A particle in a convex pentagon

The vertices are A(0, 0), B(8, 3), C(9, 5), D(7, 7) and E(1, 7). Bound the lowest eigenvalue λ of the continuum −∇² with hard walls.

Bounds are rounded outwards (lower ones down, upper ones up), and mean energies are rounded up. Gaps and errors come from the printed bounds.

Each side has a linear function d that vanishes on it, and a point's distance from it is d/|∇d|.

side | function | length | value at (4, 4) | length/distance
AB | d₁ = 8y − 3x | √73 | 20 | 73/20
BC | d₂ = y + 13 − 2x | √5 | 9 | 5/9
CD | d₃ = 14 − x − y | 2√2 | 6 | 2/3
DE | d₄ = 7 − y | 6 | 3 | 2
EA | d₅ = 7x − y | 5√2 | 24 | 25/12

The area is S = 41.5, the perimeter P = 26.680, and the last column adds up to Q = 8.9556. As 7d₁ + 53d₄ + 3d₅ = 371, the inradius is R ≤ 371/(7√73 + 53 + 15√2) ≤ 2.769. With j = 2.4048255… the first zero of J₀, the classical inequalities for convex regions give:

name | inequality | bound
Hersch | λ ≥ (π/2R)² | 0.3218
Makai | λ ≥ (πP/4S)² | 0.2549
Faber–Krahn | λ ≥ πj²/S | 0.4377
Pólya–Szegő | λ ≤ j²Q/2S | 0.6240
Pólya | λ ≤ (πP/2S)² | 1.020

Next, |∇ψ|² = (1/10)(∂xψ − 3∂yψ)² + (1/10)(3∂xψ + ∂yψ)². The longest chords in these directions are (53/27)×(1, −3) (between E and (80/27, 10/9)) and (29/10)×(3, 1) (between C and (3/10, 21/10)). On a chord t×v, the squared derivative along v costs at least π²/t², so λ ≥ π²(729/28090 + 10/841) ≥ 0.3734.

Barta's bound is the infimum of −∇²φ/φ for a positive φ. With φ = d₁ d₃^0.5 d₄^0.6 d₅^0.9 that ratio is

0.5/d₃² + 0.24/d₄² + 4.5/d₅² + 5/(d₁d₃) + 9.6/(d₁d₄) + 52.2/(d₁d₅) − 0.6/(d₃d₄) + 5.4/(d₃d₅) − 1.08/(d₄d₅).

Exact Bernstein coefficients on 15 triangles show it to be at least 0.33. At (3.7, 4.6), where d = (25.7, 10.2, 5.7, 2.4, 21.3), it is 0.3316. This bound is below Faber–Krahn's.

Crouzeix–Raviart elements prove λ₂ ≥ 1.01, so Temple's bound is mean − variance/(1.01 − mean). The trial states are d₁d₂d₃d₄d₅ times a polynomial. The mean energy and variance below belong to the polynomial that is best for Temple, and Rayleigh's upper bound has its own.

degree | terms | mean | variance | Temple | Rayleigh | gap/Rayleigh | time
0 | 1 | 0.6466 | 0.2348 | 0.0004 | 0.6466 | 100% | 7 ms
1 | 3 | 0.5390 | 0.0219 | 0.4925 | 0.5348 | 7.9% | 9 ms
2 | 6 | 0.5659 | 0.029045 | 0.5004 | 0.5301 | 5.6% | 10 ms
4 | 15 | 0.6017 | 0.0323 | 0.5225 | 0.5281 | 1.1% | 20 ms
6 | 28 | 0.59766 | 0.03054 | 0.5235 | 0.5272 | 0.70% | 30 ms
8 | 45 | 0.5947 | 0.0294 | 0.5239 | 0.52697 | 0.58% | 40 ms

Lehmann–Goerisch with 546 quintic finite-element functions gives 0.5267957 ≤ λ ≤ 0.5267963. Measured from the latter, Temple's error at degree 8 is about 17 times Rayleigh's. At B, with 137.1°, ψ grows as r^1.31, but these polynomials as r².